Casimir bounds for Fe₆Gd as a pair of butterflies sharing a wing tip

Sites 1, 2, 3, 5, 6, 7 are Fe³⁺ (s = 5/2); site 4 is Gd³⁺ (s = 7/2). H = Σ J Sᵢ·Sⱼ over 10 bonds (model values, cm⁻¹):
J = 20 on 1–2, 1–3, 2–3, 5–6, 5–7, 6–7
J = 2 on 1–4, 2–4, 4–5, 4–6
Bound E₀, the lowest of its 373,248 energies, by splitting H into solvable pieces.

Bounds are rounded outwards (lower ones down, upper ones up). Gaps, the slack and its shares come from the printed numbers.

If H is a sum of pieces, E₀ is at least the sum of their lowest eigenvalues. S(A) sums the spins on the sites A, so S(A)² = Σ s(s+1) + 2Σ Sᵢ·Sⱼ. Two such spins of sizes a and b, coupled to c (written a ⊗ b → c), have S(A)·S(B) = [c(c+1) − a(a+1) − b(b+1)]/2. Images are under the 8 symmetries generated by (5 6), (1 2) and (1 5)(2 6)(3 7).

Minimizing each bond, E₀ ≥ −6×20×(5/2)×(5/2 + 1) − 4×2×(5/2)×(7/2 + 1) = −1140. That would need S₄·S(1,2,5,6) = −4×11.25 = −45, below its minimum −38.5.

A star is a site with some of its neighbours. A linear program shares the couplings among stars:
  2 S₁·S(2,3,4) ≥ −2×(5/2)×(17/2 + 1) = −47.5; likewise S₂·S(1,3,4), S₅·S(4,6,7) and S₆·S(4,5,7)
  8 S₁·S(2,3) ≥ −8×(5/2)×(5 + 1) = −120; likewise S₂·S(1,3), S₅·S(6,7) and S₆·S(5,7)
  10 S₃·S(1,2) ≥ −10×(5/2)×(5 + 1) = −150; likewise S₇·S(5,6)
Pairs in several pieces get their full J: 2×8 + 2×2 = 20 on 1–2; 10 + 8 + 2 = 20 on 1–3 (and pairs equivalent by symmetry). So E₀ ≥ −4×47.5 − 4×120 − 2×150 = −970. No weights do better: ⟨Sᵢ·Sⱼ⟩ = −7.5 on 1–2, 1–3, 2–3, 5–6, 5–7, 6–7; −8.75 on 1–4, 2–4, 4–5, 4–6 obeys all such inequalities at this energy. But it makes S(1,2,3)² = 26.25 + 2×(−3×7.5) = −18.75, below its minimum 0.75.

Adding triangles:
  9 S(1,2,3)² ≥ 9×(1/2)×(3/2) = 6.75; likewise S(5,6,7)²
  S(1,2,4)² ≥ (1/2)×(3/2) = 0.75; likewise S(4,5,6)²
  2 S₃·S(1,2) ≥ −2×(5/2)×(5 + 1) = −30; likewise S₇·S(5,6)
Pairs in several pieces get their full J: 18 + 2 = 20 on 1–2, 1–3 (and pairs equivalent by symmetry). Subtract the squares' s(s+1) terms, 58×8.75 + 2×15.75 = 539. So E₀ ≥ 2×6.75 + 2×0.75 − 2×30 − 539 = −584. Bicliques such as S(1,2)·S(3,4) gain nothing.

S(A)², S(B)² and S(A)·S(B) commute, so mixed pieces are solvable too, bonded or not:
  2 S(1,2)·S(3,4) + 2 S(1,2)² is least at 3 ⊗ 6 → 3: 2×(−21) + 2×12 = −18 [2 images]
  18 S₃·S(1,2) + 8 S(1,2)² is least at 5/2 ⊗ 3 → 1/2: 18×(−10) + 8×12 = −84 [2 images]
Pairs in several pieces get their full J: 16 + 4 = 20 on 1–2; 18 + 2 = 20 on 1–3 (and pairs equivalent by symmetry). Subtract the squares' s(s+1) terms, 40×8.75 = 350. So E₀ ≥ −2×18 − 2×84 − 350 = −554.

Any state's mean energy bounds E₀ from above. A collinear state with 3, 4, 7 down frustrates 1–2, 5–6 and gives −4×125 − 4×17.5 + 2×125 = −320. In a coupled state Sᵢ acts as gᵢS(A) (projection theorem), with g = 1 at first. Joining A to B adds the energy K times the product S(A)·S(B), where K = Σ J gᵢgⱼ over the bonds between them:
  S₁ with S₂, 5/2 ⊗ 5/2 → 3: product (12 − 8.75 − 8.75)/2 = −2.75, K = 20, energy −55; g scales by 1/2 and 1/2.
  S(1,2) with S₃, 3 ⊗ 5/2 → 1/2: product (0.75 − 12 − 8.75)/2 = −10, K = 2×20×(1/2) = 20, energy −200; g scales by (12 − 10)/0.75 = 8/3 and −5/3.
  S₅ with S₆, 5/2 ⊗ 5/2 → 3: product (12 − 8.75 − 8.75)/2 = −2.75, K = 20, energy −55; g scales by 1/2 and 1/2.
  S(5,6) with S₇, 3 ⊗ 5/2 → 1/2: product (0.75 − 12 − 8.75)/2 = −10, K = 2×20×(1/2) = 20, energy −200; g scales by (12 − 10)/0.75 = 8/3 and −5/3.
  S₄ with S(5,6,7), 7/2 ⊗ 1/2 → 3: product (12 − 15.75 − 0.75)/2 = −2.25, K = 2×2×(4/3) = 16/3, energy −12; g scales by (15.75 − 2.25)/12 = 9/8 and −1/8.
  S(1,2,3) with S(4,5,6,7), 1/2 ⊗ 3 → 5/2: product (8.75 − 0.75 − 12)/2 = −2, K = 2×2×(9/8)×(4/3) = 6, energy −12.
So E₀ ≤ −2×55 − 2×200 − 2×12 = −534, with S = 5/2.

method | certified E₀ | relative gap to −540.33
10 bonds | ≥ −1140.00 | 111%
+ 29 stars | ≥ −970.00 | 80%
+ 4 triangles | ≥ −584.00 | 8.1%
+ 2 bicliques | ≥ −584.00 | 8.1%
4 pieces as above | ≥ −554.00 | 2.5%
SDP, ⟨O†O⟩ ≥ 0 for O linear in the spins (7 moments, <0.1 s) | ≥ −575.11 | 6.4%
SDP, O quadratic (61 moments, <0.1 s) | ≥ −543.24 | 0.54%
collinear | ≤ −320.00 | 41%
coupled | ≤ −534.00 | 1.2%
matrix-product state (27 multiplets kept, S = 5/2, 2 s) | ≤ −540.33 | 0

Uncertified ⟨Sᵢ·Sⱼ⟩, averaged over images, in the matrix-product state (coupled state in brackets): −2.75 (−2.75) on 1–2, −4.94 (−5.00) on 1–3, −4.39 (−3.00) on 1–4. The last split's slack, −540.33 + 554 = 13.67, divides among its pieces by how far their means in that state (from unrounded correlations) exceed their minima:
piece | mean | minimum | share with images
2 S(1,2)·S(3,4) + 2 S(1,2)² | −13.34 | −18 | 68%
18 S₃·S(1,2) + 8 S(1,2)² | −81.83 | −84 | 32%